Order of two Bloch levels at K in a hexagonal lattice with space group P6₃mc

A particle in the infinite continuum has H = −∇² + V, with

V = 0.1 C₁ + 0.05 C₂
C₁ = sin 2z
C₂ = [sin x − sin y − sin(x − y)] cos z

The coordinates are the phases bᵢ·r of the cell's reciprocal basis, so ∇² = ∂x² + ∂x∂y + ∂y² + 0.25∂z², with energies in units of ħ²b₁²/2m. Reciprocal vectors G = (h, j, l) have integer entries, and |G|² = h² + hj + j² + 0.25l².

At Bloch vectors ±k, with k = (1/3, 1/3, 0), sector A is odd under (x, y, z) → (−x, −x + y, z + π) and (x, x − y, z). Sector B is even under (−x, −x + y, z + π), and odd under (−x + y, y, z). Bound their lowest levels, E_A and E_B, and Δ = E_B − E_A.

Bounds are rounded outwards (lower ones down, upper ones up). Percentages, and bounds on Δ for this V, come from the printed numbers.

Term by term V ≥ −(0.1×1 + 0.05×3) = −0.25, and subdividing the cell proves V ≥ v = −0.201.

Sector A has symmetrized waves of kinetic energy 1/3, 7/12, 7/12, …, of which 21 are needed.

function | kinetic energy t | mean square
f₁ = cos(2x/3 − y/3) − cos(x/3 + y/3) | 1/3 | 1
f₂ = sin(2x/3 − y/3) sin z − sin(x/3 + y/3) sin z | 7/12 | 1/2
f₃ = sin(2x/3 − y/3) cos z − sin(x/3 + y/3) cos z | 7/12 | 1/2
f₄ = sin(x/3 − 2y/3) sin z | 7/12 | 1/4
f₅ = sin(x/3 − 2y/3) cos z | 7/12 | 1/4
f₆ = cos(2x/3 − y/3) sin 2z − cos(x/3 + y/3) sin 2z | 4/3 | 1/2
f₇ = sin(4x/3 − 2y/3) sin z − sin(2x/3 + 2y/3) sin z | 19/12 | 1/2
f₈ = sin(4x/3 − 2y/3) cos z − sin(2x/3 + 2y/3) cos z | 19/12 | 1/2
f₉ = sin(2x/3 − 4y/3) sin z | 19/12 | 1/4
f₁₀ = sin(2x/3 − 4y/3) cos z | 19/12 | 1/4
f₁₁ = sin(5x/3 − y/3) sin z − sin(4x/3 + y/3) sin z | 31/12 | 1/2
f₁₂ = sin(5x/3 − y/3) cos z − sin(4x/3 + y/3) cos z | 31/12 | 1/2
f₁₃ = sin(5x/3 − 4y/3) sin z − sin(x/3 + 4y/3) sin z | 31/12 | 1/2
f₁₄ = sin(5x/3 − 4y/3) cos z − sin(x/3 + 4y/3) cos z | 31/12 | 1/2
f₁₅ = sin(2x/3 − y/3) sin 3z − sin(x/3 + y/3) sin 3z | 31/12 | 1/2
f₁₆ = sin(x/3 − 2y/3) sin 3z | 31/12 | 1/4
f₁₇ = sin(4x/3 − 2y/3) sin 3z − sin(2x/3 + 2y/3) sin 3z | 43/12 | 1/2
f₁₈ = sin(2x/3 − 4y/3) sin 3z | 43/12 | 1/4
f₁₉ = cos(2x/3 − y/3) cos 4z − cos(x/3 + y/3) cos 4z | 13/3 | 1/2
f₂₀ = sin(5x/3 − y/3) sin 3z − sin(4x/3 + y/3) sin 3z | 55/12 | 1/2
f₂₁ = sin(5x/3 − 4y/3) sin 3z − sin(x/3 + 4y/3) sin 3z | 55/12 | 1/2

C₁f₁ = f₆
C₂f₁ = −(1/2) f₃ − f₅ + (1/2) f₈ + f₁₀ + (1/2) f₁₂ − (1/2) f₁₄
Vf₁ = −0.025 f₃ − 0.05 f₅ + 0.1 f₆ + 0.025 f₈ + 0.05 f₁₀ + 0.025 f₁₂ − 0.025 f₁₄
C₁f₆ = (1/2) f₁ − (1/2) f₁₉
C₂f₆ = −(1/4) f₂ − (1/2) f₄ + (1/4) f₇ + (1/2) f₉ + (1/4) f₁₁ − (1/4) f₁₃ − (1/4) f₁₅ − (1/2) f₁₆ + (1/4) f₁₇ + (1/2) f₁₈ + (1/4) f₂₀ − (1/4) f₂₁
Vf₆ = 0.05 f₁ − 0.0125 f₂ − 0.025 f₄ + 0.0125 f₇ + 0.025 f₉ + 0.0125 f₁₁ − 0.0125 f₁₃ − 0.0125 f₁₅ − 0.025 f₁₆ + 0.0125 f₁₇ + 0.025 f₁₈ − 0.05 f₁₉ + 0.0125 f₂₀ − 0.0125 f₂₁

So f₁ has energy θ = 1/3, and squared couplings (after normalization) w₃ = 0.025²/2 = 0.0003125, w₅ = 0.05²/4 = 0.000625, w₆ = 0.1²/2 = 0.005, w₈ = 0.025²/2 = 0.0003125, w₁₀ = 0.05²/4 = 0.000625, w₁₂ = 0.025²/2 = 0.0003125 and w₁₄ = 0.025²/2 = 0.0003125. Orthogonal to f₁ and f₆, H ≥ t + v ≥ 7/12 − 0.201 = 1147/3000. So E = 0.3135 is a lower bound if the Schur complement of H − E on f₁ and f₆ is nonnegative. Each other function lowers that by at most the product of its couplings over t + v − E, which leaves [[a, b], [b, c]], with
a = 119/6000 − 0.0009375/(413/6000) − 0.0009375/(6413/6000) − 0.000625/(12413/6000) ≥ 0.00503
c = 6119/12000 − (3/12800)/(413/6000) − (3/12800)/(6413/6000) − (1/2560)/(12413/6000) − (3/12800)/(18413/6000) − 0.00125/(22913/6000) − (1/6400)/(24413/6000) ≥ 0.50566
b = 0.05
As a > 0 and ac ≥ b², E_A ≥ 0.3135. From above, f₁ + u f₆ has energy (1/3 + 0.1 u + (2/3) u²)/(1 + 0.5 u²), and u = −0.1 gives E_A ≤ 0.3284.

Sector B starts at t = 1/3, 4/3, 4/3, …, of which six are needed.

function | t | mean square
g₁ = sin(2x/3 − y/3) − sin(x/3 − 2y/3) − sin(x/3 + y/3) | 1/3 | 3/2
g₂ = [sin(2x/3 − y/3) − sin(x/3 − 2y/3) − sin(x/3 + y/3)] sin 2z | 4/3 | 3/4
g₃ = [cos(5x/3 − 4y/3) − cos(5x/3 − y/3) − cos(4x/3 − 5y/3) + cos(4x/3 + y/3) + cos(x/3 − 5y/3) − cos(x/3 + 4y/3)] cos z | 31/12 | 3/2
g₄ = [cos(5x/3 − 4y/3) − cos(5x/3 − y/3) − cos(4x/3 − 5y/3) + cos(4x/3 + y/3) + cos(x/3 − 5y/3) − cos(x/3 + 4y/3)] sin z | 31/12 | 3/2
g₅ = [sin(2x/3 − y/3) − sin(x/3 − 2y/3) − sin(x/3 + y/3)] cos 4z | 13/3 | 3/4
g₆ = [cos(5x/3 − 4y/3) − cos(5x/3 − y/3) − cos(4x/3 − 5y/3) + cos(4x/3 + y/3) + cos(x/3 − 5y/3) − cos(x/3 + 4y/3)] sin 3z | 55/12 | 3/2

C₁g₁ = g₂
C₂g₁ = (1/2) g₃
Vg₁ = 0.1 g₂ + 0.025 g₃
C₁g₂ = (1/2) g₁ − (1/2) g₅
C₂g₂ = (1/4) g₄ + (1/4) g₆
Vg₂ = 0.05 g₁ + 0.0125 g₄ − 0.05 g₅ + 0.0125 g₆

Here θ = 1/3, and w₂ = 0.1²/2 = 0.005 and w₃ = 0.025² = 0.000625. Keeping g₁ and g₂, with E = 0.328 below 4/3 − 0.201:
a = 2/375 − 0.000625/(6163/3000) ≥ 0.00502
c = 377/750 − (1/6400)/(6163/3000) − 0.00125/(11413/3000) − (1/6400)/(12163/3000) ≥ 0.50222
b = 0.05
As a > 0 and ac ≥ b², E_B ≥ 0.328. From above, g₁ + u g₂ has energy (1/3 + 0.1 u + (2/3) u²)/(1 + 0.5 u²), and u = −0.1 gives E_B ≤ 0.3284.

So far −0.0004 ≤ Δ ≤ 0.0149, which leaves the order open. Now let P project on a sector's n functions of least kinetic energy, listed above or not. Ritz's upper bound ignores the rest. Schur's lower bound keeps the couplings to them, but lowers V to −0.201 among them. Aronszajn's lowers W = V + 0.201 ≥ 0 to WP(PWP)⁻¹PW, and also bounds the second level, which Temple's inequality needs.

sector | n | Ritz (upper) | Schur | Aronszajn | Temple | (upper − best lower)/splitting | time
A | 1 | 0.334 | 0.312 | 0.314 | 0.180 | 433% | 5 ms
A | 5 | 0.3295 | 0.3220 | 0.3223 | 0.2967 | 156% | 5 ms
A | 12 | 0.32378 | 0.32342 | 0.32342 | 0.32027 | 7.8% | 5 ms
A | 27 | 0.3234620 | 0.3234528 | 0.3234529 | 0.3233143 | 0.20% | 6 ms
A | 63 | 0.32345341 | 0.32345337 | 0.32345337 | 0.32345263 | 0.00087% | 13 ms
B | 1 | 0.3334 | 0.3268 | 0.3270 | 0.3262 | 138% | 3 ms
B | 4 | 0.32836 | 0.32805 | 0.32805 | 0.32771 | 6.7% | 3 ms
B | 9 | 0.3280808 | 0.3280766 | 0.3280766 | 0.3280649 | 0.091% | 3 ms
B | 23 | 0.32807688 | 0.32807685 | 0.32807685 | 0.32807676 | 0.00065% | 4 ms

Hence 0.00462344 ≤ Δ ≤ 0.00462351, and A is lower. Among all the levels at this k (uncertified), E_A is shared by bands 1 and 2 and E_B is band 3.

First-order perturbation theory gives Δ = 0, missing the splitting. Second order gives 1/3 − 0.0009375/0.25 − 0.005/1 − 0.0009375/1.25 − 0.000625/2.25 ≈ 0.3235556 for A, which is provably too high, by about 2.2% of |Δ|. For B it gives 1/3 − 0.005/1 − 0.000625/2.25 ≈ 0.3280556, which is provably too low, by about 0.46% of |Δ|.

By Hellmann–Feynman, ⟨C⟩ is a level's slope in that term's amplitude. Every term has mean 0 in f₁ and g₁. The means in the converged states are uncertified, and the last column is proved.

term | mean in state A | in state B | Δ without the term
C₁ | −0.10 | −0.10 | [0.00446, 0.00447]
C₂ | −0.19 | −0.01 | [−0.000001, 0.000001]